Temple and Schur bounds for Cu₅ as a 5-site fragment of the triangular lattice

All 5 sites are Cu²⁺ (s = 1/2). H = Σ J Sᵢ·Sⱼ over 6 bonds (model values, cm⁻¹):
J = 60 on 1–2, 1–3, 2–4, 3–4
J = 8 on 2–3, 3–5
Bound E(S), the lowest energy of total spin S, and find the ground state's spin.

Bounds are rounded outwards (lower ones down, upper ones up), and the terms of Schur's sum are rounded up. Errors and differences come from the printed numbers.

With S(…) summing spins, H is H₀ = 8 S₂·S₃ + 60 S(1,4)·S(2,3) plus V = 8 S₃·S₅. If S(1,4), S(2,3) and S(1,2,3,4) have spins a, b and c, H₀ has Kambe's levels ε = −30 a(a+1) − 26 b(b+1) + 30 c(c+1) − 6. Also 8 S₃·S₅ ≥ −8×(1/2)×(1/2 + 1) = −6.

By Weyl, a sector's nth level is at least its nth ε − 6; ρ is this bound for n = 2. Its first Kambe state has ⟨H⟩ = η ≥ E, where each bond of V adds J × projection factors × the dot product of the groups it joins. V's squared elements w to other states follow from 6j symbols, and only nonzero ones are listed. Temple gives E ≥ η − Σw/(ρ − η) if η < ρ. The Schur complement gives E ≥ L if L < ρ and Σ w/(ε − 6 − L) ≤ η − L.

S = 1/2, 5 multiplets: (a, b, c) = (1, 1, 0) at ε = −118, (1, 1, 1) at −58, (0, 0, 0) at −6, (1, 0, 1) at −6, …
  η = −118 + 0 = −118, and ρ = −64.
  To (1, 1, 1) at −58: w = 8²×1/8 = 8
  To (1, 0, 1) at −6: w = 8²×1/16 = 4
  Temple: E ≥ −118 − 12/54 ≥ −118.223.
  Schur: L = −118.1854 works, as 8/54.1854 + 4/106.1854 ≤ 0.14765 + 0.03767 = 0.18532 ≤ 0.1854.

S = 3/2, 4 multiplets: (a, b, c) = (1, 1, 1) at ε = −58, (1, 0, 1) at −6, (0, 1, 1) at 2, (1, 1, 2) at 62.
  η = −58 + 8×(1/4)×(1/2) = −57, and ρ = −12.
  To (1, 0, 1) at −6: w = 8²×1/32 = 2
  To (1, 1, 2) at 62: w = 8²×5/64 = 5
  Temple: E ≥ −57 − 7/45 ≥ −57.156.
  Schur: L = −57.089 works, as 2/45.089 + 5/113.089 ≤ 0.0444 + 0.0443 = 0.0887 ≤ 0.089.

Diagonalization certifies −118.178288 ≤ E(1/2) ≤ −118.178287. Errors from that upper end, relative to η − E ≈ −118 + 118.178287 = 0.178287, with Schur and Ritz keeping the lowest Kambe states exactly:
  Weyl: ≥ −124 (3265%)
  Temple: ≥ −118.223 (25%)
  1 state: ≥ −118.1854 (4.0%), ≤ −118 (100%)
  2 states: ≥ −118.1806 (1.3%), ≤ −118.137 (23%)
  4 states: ≥ −118.178288 (<0.01%), ≤ −118.178287 (<0.01%)
With the true second level, about −60.000, in place of ρ, Temple's formula would give −118 − 12/58 ≈ −118.207, an error of 16%.

For other spins Weyl gives E(5/2) ≥ 56 from (1, 1, 2). So S = 1/2 is lowest, by between −57.089 + 118.178287 = 61.089287 and −57 + 118.178288 = 61.178288 cm⁻¹.